Density-matrix bounds for HCB as the B–C bond stretches, (6e, 7o)

The model geometry is Cs, with these bond lengths in Å: B–C 1.39; C–H 1.09. Angle: H–C–B 136°. From there B–C is set to r = 1.2, 1.39, 1.7, 2, 2.4, 2.8 and 3.5 Å, the pieces moving rigidly. At each point H is the Coulomb Hamiltonian of 6 electrons in the 7 natural orbitals of a ¹A′ CASSCF/cc-pVDZ solution, with 3 inner orbitals (3 a′) kept full. This finite model is defined by its integrals in double precision, and its lower bounds say nothing about the continuum.

Orbitals at 1.39 Å (Cs labels; main atomic weights):
1 (a′): σ(B–C); C 2p 32%, B 2s 26%, C 2s 25%
2 (a″): π(B–C); C 2p 57%, B 2p 43%
3 (a′): mixed; C 2p 34%, B 2s 30%, B 2p 30%
4 (a′): nonbonding; C 2p 44%, B 2p 34%
5 (a″): π*(B–C); B 2p 57%, C 2p 43%
6 (a′): mixed; B 2p 62%, C 2s 13%, non-valence 10%
7 (a′): σ*(B–C); B 2p 40%, C 2p 23%, B 2s 18%

E(r) is H's lowest singlet eigenvalue, in millihartree (mEh) from −62.847 hartree. The correlation energy will mean its depth below the restricted Hartree–Fock solution of H that is reached from Φ, the closed-shell determinant of these orbitals with most weight in that state. How do the lower bounds hold up along this path, and do MP2 or coupled cluster fall below them?

Energy bounds are rounded outwards (lower ones down, upper ones up), and MP2, CCSD and CCSD(T) energies towards E. The bounds' gaps, and the percentages that follow, come from the printed numbers.

⟨H⟩ is linear in the one- and two-electron density matrices (the moments), so its minimum under conditions that every state obeys is a lower bound, here certified in interval arithmetic. The minimizing moments are called the optimum. With annihilators a, occupations n = a†a and their total N, ⟨B†B⟩ ≥ 0 for any linear combination B of monomials aa (D), a†a† (Q) or a†a (G). For aaa (T1) or a†aa (T2), the three-electron terms cancel in ⟨B†B + BB†⟩ ≥ 0. The moments are spin-invariant, and obey the sum rules ⟨X(N − 6)⟩ = ⟨XS_z⟩ = 0 for X = 1 or a†a.

Full CI gives the trial state Ψ (¹A′), which is numerically exact, so the gaps below are the lower bounds' own slack.
r | natural occupations | weight of Φ | correlation energy | E ≤
1.2 Å | 1.98 1.93 1.56 0.43 0.06 0.02 0.01 | 0.75 | 132 | −102.914
1.39 Å | 1.98 1.90 1.51 0.48 0.10 0.02 0.01 | 0.71 | 147 | −160.237
1.7 Å | 1.96 1.81 1.60 0.39 0.19 0.03 0.02 | 0.71 | 139 | −127.10
2 Å | 1.95 1.72 1.71 0.29 0.25 0.05 0.04 | 0.72 | 131 | −70.11
2.4 Å | 1.93 1.83 1.58 0.42 0.14 0.06 0.04 | 0.70 | 146 | −20.37
2.8 Å | 1.93 1.89 1.29 0.71 0.08 0.06 0.05 | 0.59 | 178 | −6.778
3.5 Å | 1.94 1.89 1.09 0.91 0.07 0.06 0.05 | 0.50 | 218 | −4.259

Lower bounds, with each gap as a share of the correlation energy:
r | DQ | DQG | DQG+T1 | DQG+T1+T2
1.2 Å | −529 (323%) | −120.00 (13%) | −112.62 (7.4%) | −103.693 (0.59%)
1.39 Å | −701 (368%) | −182.2 (15%) | −172.92 (8.6%) | −161.441 (0.82%)
1.7 Å | −917 (568%) | −160.2 (24%) | −145.83 (13%) | −129.96 (2.1%)
2 Å | −1105 (790%) | −112.9 (33%) | −95.7 (20%) | −76.01 (4.5%)
2.4 Å | −1225 (825%) | −59.5 (27%) | −41.8 (15%) | −25.08 (3.2%)
2.8 Å | −1326 (741%) | −30.4 (13%) | −18.56 (6.6%) | −8.068 (0.72%)
3.5 Å | −1507 (689%) | −18.30 (6.4%) | −9.59 (2.4%) | −4.394 (0.062%)
mean seconds | 0.09 | 0.2 | 0.3 | 2.2

Next is the DQG optimum, uncertified. An eigenvalue is the least value of a condition's mean square over B with coefficients of norm 1 (– if above −10⁻⁵). At 1.39 Å, 1.7 Å, 2 Å, 2.4 Å, 2.8 Å and 3.5 Å another singlet is so close that the optimum may resemble a mixture of states.
r | DQG gap | largest difference from Ψ's occupations | T1 eigenvalue | T2 eigenvalue | gap closed by T1
1.2 Å | 17.086 | 0.075 | −0.013 | −0.017 | 43%
1.39 Å | 21.963 | 0.14 | −0.021 | −0.026 | 42%
1.7 Å | 33.1 | 0.26 | −0.035 | −0.052 | 43%
2 Å | 42.79 | 0.29 | −0.047 | −0.071 | 40%
2.4 Å | 39.13 | 0.19 | −0.050 | −0.075 | 45%
2.8 Å | 23.622 | 0.13 | −0.039 | −0.065 | 50%
3.5 Å | 14.041 | 0.061 | −0.039 | −0.055 | 62%

At 1.39 Å, Ψ has the leading weights |2220000⟩ 0.706, |2202000⟩ 0.206, |2111100⟩ 0.032 (digits are occupations of that point's natural orbitals, in order). The DQG optimum violates T1, for example on orbitals 2 [π(B–C)] and 5 [π*(B–C)]. For B = a₅↑a₂↓a₂↑ (braces are anticommutators), {B†, B} = n₂↑n₂↓n₅↑ + (1−n₂↑)(1−n₂↓)(1−n₅↑) = 1 − n₂↑ − n₂↓ − n₅↑ + n₂↑n₂↓ + n₂↑n₅↑ + n₂↓n₅↑ has the mean 0.003 in Ψ, but −0.005 in that optimum. Alone, this inequality gains next to nothing.

That optimum also violates T2, for example on orbitals 2 [π(B–C)] and 3 [mixed]. For B = a†₃↓a₃↑a₂↑, {B†, B} = n₂↑n₃↑(1−n₃↓) + (1−n₂↑)(1−n₃↑)n₃↓ = n₃↓ + n₂↑n₃↑ − n₂↑n₃↓ − n₃↑n₃↓ has the mean 0.005 in Ψ, but −0.004 in that optimum. Alone, this inequality gains next to nothing.

At 2 Å, where the DQG gap is largest in mEh, Ψ has the leading weights |2220000⟩ 0.723, |2202000⟩ 0.062, |2111100⟩ 0.060. The DQG optimum violates T1, for example on orbitals 1 [σ(B–C)], 2 [π(B–C)] and 5 [π*(B–C)]. Take B₁ = a₅↑a₂↑a₁↓ and B₂ = a₅↓a₂↑a₁↑.
rounded mean of | Ψ | DQG
{B₁†, B₁} = n₁↓n₂↑n₅↑ + (1−n₁↓)(1−n₂↑)(1−n₅↑) = 1 − n₁↓ − n₂↑ − n₅↑ + n₁↓n₂↑ + n₁↓n₅↑ + n₂↑n₅↑ | 0.022 | 0.003
{B₂†, B₂} = n₁↑n₂↑n₅↓ + (1−n₁↑)(1−n₂↑)(1−n₅↓) | 0.027 | −0.003
{B₁†, B₂} = [n₂↑ + (1−n₂↑)]a†₁↓a†₅↑a₅↓a₁↑ = a†₁↓a†₅↑a₅↓a₁↑ | 0.001 | 0.010
The last column's −0.003 for B₂ is already impossible, and the cross term makes it worse. For B = B₁ − B₂, ⟨B†B + BB†⟩ = 0.003 − 0.003 − 2×0.010 = −0.020, against 0.047 in Ψ. Alone, this 2×2 block gives E ≥ −112.7, closing 0.5% of the gap.

That optimum also violates T2, for example on orbitals 2 [π(B–C)], 4 [mixed] and 5 [π*(B–C)]. Take B₁ = a†₅↓a₄↑a₂↑ and B₂ = a†₄↓a₅↑a₂↑.
rounded mean of | Ψ | DQG
{B₁†, B₁} = n₂↑n₄↑(1−n₅↓) + (1−n₂↑)(1−n₄↑)n₅↓ = n₅↓ + n₂↑n₄↑ − n₂↑n₅↓ − n₄↑n₅↓ | 0.131 | 0.103
{B₂†, B₂} = n₂↑(1−n₄↓)n₅↑ + (1−n₂↑)n₄↓(1−n₅↑) | 0.025 | 0.006
{B₁†, B₂} = −[n₂↑ + (1−n₂↑)]a†₄↑a†₄↓a₅↓a₅↑ = −a†₄↑a†₄↓a₅↓a₅↑ | −0.045 | −0.040
In the last column the cross term's size exceeds the Cauchy–Schwarz limit √(0.103×0.006) = 0.025. For B = B₁ + 2B₂, ⟨B†B + BB†⟩ = 0.103 + 4×0.006 − 4×0.040 = −0.033, against 0.051 in Ψ. Alone, this 2×2 block gains next to nothing.

At 3.5 Å, Ψ has the leading weights |2220000⟩ 0.498, |2202000⟩ 0.417, |0220200⟩ 0.015. The DQG optimum violates T2, for example on orbitals 2 [B 2s], 3 [π(B–C)] and 4 [π*(B–C)]. Take B₁ = a†₂↓a₃↑a₂↑ and B₂ = a†₂↓a₄↑a₂↑.
rounded mean of | Ψ | DQG
{B₁†, B₁} = n₂↑(1−n₂↓)n₃↑ + (1−n₂↑)n₂↓(1−n₃↑) = n₂↓ − n₂↑n₂↓ + n₂↑n₃↑ − n₂↓n₃↑ | 0.001 | 0.001
{B₂†, B₂} = n₂↑(1−n₂↓)n₄↑ + (1−n₂↑)n₂↓(1−n₄↑) | 0.001 | 0.001
{B₁†, B₂} = [n₂↑(1−n₂↓) − (1−n₂↑)n₂↓]a†₃↑a₄↑ = (n₂↑ − n₂↓)a†₃↑a₄↑ | 0.000 | 0.021
In the last column the cross term's size exceeds the Cauchy–Schwarz limit √(0.001×0.001) = 0.001. For B = B₁ − B₂, ⟨B†B + BB†⟩ = 0.001 + 0.001 − 2×0.021 = −0.040, against 0.002 in Ψ. Alone, this 2×2 block, the better of two tried, gives E ≥ −14.39, closing 28% of the gap.

MP2, CCSD (iterated from the CISD amplitudes) and CCSD(T) are floating-point values for the same H, on the restricted Hartree–Fock solution that Φ relaxes to. A value below a lower bound is marked with the first rung that shows it. A ? means that the printed bounds do not decide. Unmarked values lie above E.
r | HOMO–LUMO gap (hartree) | MP2 | CCSD | CCSD(T)
1.2 Å | 0.35 | −64.7 | −98.0 | −102.03
1.39 Å | 0.34 | −106.8 | −151.9 | −161.23 ?
1.7 Å | 0.35 | −56.9 | −114.3 | −126.29
2 Å | 0.34 | −8.2 | −56.4 | −66.8
2.4 Å | 0.29 | 39.7 | −9.0 | −21.68 ?
2.8 Å | 0.22 | 73.4 | −4.79 | −8.14 < DQG+T1+T2
3.5 Å | 0.16 | 83.2 | −4.200 | −4.67 < DQG+T1+T2
CCSD(T) is below this H's exact energy at 2.8 Å and 3.5 Å, at 3.5 Å by at least −4.394 − (−4.67) = 0.276 mEh (0.13% of the correlation energy).

One point's lower bound and another's upper bound enclose E(3.5 Å) − E(1.39 Å), which the trial energies put at 155.978.
conditions | at least | at most | width over that
DQG | −18.30 − (−160.237) = 141.937 | −4.259 − (−182.2) = 177.941 | 23%
DQG+T1 | −9.59 − (−160.237) = 150.647 | −4.259 − (−172.92) = 168.661 | 12%
DQG+T1+T2 | −4.394 − (−160.237) = 155.843 | −4.259 − (−161.441) = 157.182 | 0.86%
DQG proves that 1.39 Å is the lowest of these points in this orbital space, whereas DQ cannot rule out 1.2 Å, 1.7 Å, 2 Å, 2.4 Å, 2.8 Å or 3.5 Å.